Five strictly correlated electrons in a row of two model atoms

On a continuous line, the density ρ is a sum of normalized peaks, with weights 2 for exp(−2|x|) and 3 for exp(−1.5|x − 2|). Pairs at distance d repel with w = 1/d. V is the least mean repulsion of any plan, a joint distribution of the five positions with density ρ.

Bounds on the repulsion are rounded outwards (lower ones down, upper ones up), but the terms of a sum to the nearest. Gaps come from the printed numbers.

Let N(x) be the mean number to the left of x. For falling, convex w, Seidl's plan is optimal (Colombo, De Pascale and Di Marino): draw t uniformly from (0, 1), and put the electrons where N(x) = t, t + 1, t + 2, t + 3 and t + 4. It keeps the count in every interval as steady as whole numbers allow. Here the electrons' territories meet at x = −0.04, 0.74, 1.75 and 2.28.

To bound its energy, cut t into K equal slices. Since w is convex, a pair's mean repulsion in a slice is at least w at its mean distance (Jensen), and at most the chord of w there, drawn across all distances that the positions' ranges allow (w at the least, if they are unbounded). For K = 5, with the chords from unrounded positions:
t | ranges of the positions | mean positions | repulsion ≥ | ≤
0 to 0.2 | −∞ to −0.86, −0.04 to 0.06, 0.74 to 1.00, 1.75 to 1.86, 2.28 to 2.43 | −1.376, 0.013, 0.870, 1.809, 2.349 | 0.720 + 0.445 + 0.314 + 0.268 + 1.167 + 0.557 + 0.428 + 1.065 + 0.676 + 1.852 ≥ 7.49 | 8.52
0.2 to 0.4 | −0.86 to −0.50, 0.06 to 0.18, 1.00 to 1.24, 1.86 to 1.96, 2.43 to 2.62 | −0.66, 0.12, 1.13, 1.92, 2.52 | 1.282 + 0.559 + 0.388 + 0.314 + 0.990 + 0.556 + 0.417 + 1.266 + 0.719 + 1.667 ≥ 8.15 | 8.52
0.4 to 0.6 | −0.50 to −0.30, 0.18 to 0.33, 1.24 to 1.45, 1.96 to 2.05, 2.62 to 2.89 | −0.393, 0.250, 1.350, 2.008, 2.743 | 1.555 + 0.574 + 0.416 + 0.319 + 0.909 + 0.569 + 0.401 + 1.520 + 0.718 + 1.361 ≥ 8.34 | 8.69
0.6 to 0.8 | −0.30 to −0.15, 0.33 to 0.51, 1.45 to 1.61, 2.05 to 2.16, 2.89 to 3.35 | −0.220, 0.414, 1.533, 2.104, 3.090 | 1.577 + 0.570 + 0.430 + 0.302 + 0.894 + 0.592 + 0.374 + 1.751 + 0.642 + 1.014 ≥ 8.14 | 8.52
0.8 to 1 | −0.15 to −0.04, 0.51 to 0.74, 1.61 to 1.75, 2.16 to 2.28, 3.35 to ∞ | −0.091, 0.622, 1.683, 2.215, 4.013 | 1.403 + 0.564 + 0.434 + 0.244 + 0.943 + 0.628 + 0.295 + 1.880 + 0.429 + 0.556 ≥ 7.37 | 8.34

Averaging over the slices, with the last upper bound standing for V in gap/V:
K | V ≥ | V ≤ | gap/V | time
1 | 7.46 | no bound | – | 0.01 s
2 | 7.75 | 11.80 | 51% | 0.01 s
5 | 7.898 | 8.518 | 7.8% | 0.02 s
20 | 7.944 | 7.998 | 0.68% | 0.08 s
100 | 7.9490 | 7.9534 | 0.055% | 0.4 s
500 | 7.94944 | 7.94992 | 0.0060% | 2 s

The dual certificate is the Kantorovich potential u, whose slope at x is the leftward force from the other electrons when one is at x. With u(−∞) = 0, uncertified and from unrounded positions:
x | ρ | N(x) | the others | u′ | u
−2 | 0.042 | 0.022 | 0.0, 0.8, 1.8, 2.3 | 0.51 | 1.37
−1.5 | 0.11 | 0.058 | 0.0, 0.8, 1.8, 2.3 | 0.80 | 1.69
−1 | 0.30 | 0.152 | 0.0, 0.9, 1.8, 2.4 | 1.41 | 2.22
−0.5 | 0.79 | 0.403 | 0.2, 1.2, 2.0, 2.6 | 2.74 | 3.22
0 | 2.1 | 1.075 | −1.4, 0.8, 1.8, 2.3 | 1.39 | 4.64
0.5 | 0.97 | 1.790 | −0.2, 1.6, 2.2, 3.3 | −1.01 | 4.30
1 | 0.77 | 2.199 | −0.9, 0.1, 1.9, 2.4 | 0.41 | 4.16
1.5 | 1.2 | 2.659 | −0.2, 0.4, 2.1, 3.0 | 2.28 | 4.81
2 | 2.3 | 3.482 | −0.4, 0.2, 1.3, 2.7 | −0.78 | 5.71
2.5 | 1.1 | 4.285 | −0.7, 0.1, 1.1, 1.9 | −3.64 | 4.03
3 | 0.51 | 4.663 | −0.2, 0.4, 1.5, 2.1 | −1.88 | 2.69
3.5 | 0.24 | 4.841 | −0.1, 0.6, 1.6, 2.2 | −1.05 | 1.98
4 | 0.11 | 4.925 | −0.1, 0.6, 1.7, 2.2 | −0.66 | 1.57
4.5 | 0.053 | 4.965 | −0.1, 0.7, 1.7, 2.3 | −0.45 | 1.30
5 | 0.025 | 4.983 | 0.0, 0.7, 1.7, 2.3 | −0.32 | 1.11

Moving the peaks, with their shapes fixed (K = 200):
centres | V ≥ | V ≤
0, 1 | 11.1179 | 11.1198
0, 1.5 | 9.2315 | 9.2333
0, 3 | 6.5453 | 6.5468
0, 4 | 5.8841 | 5.8856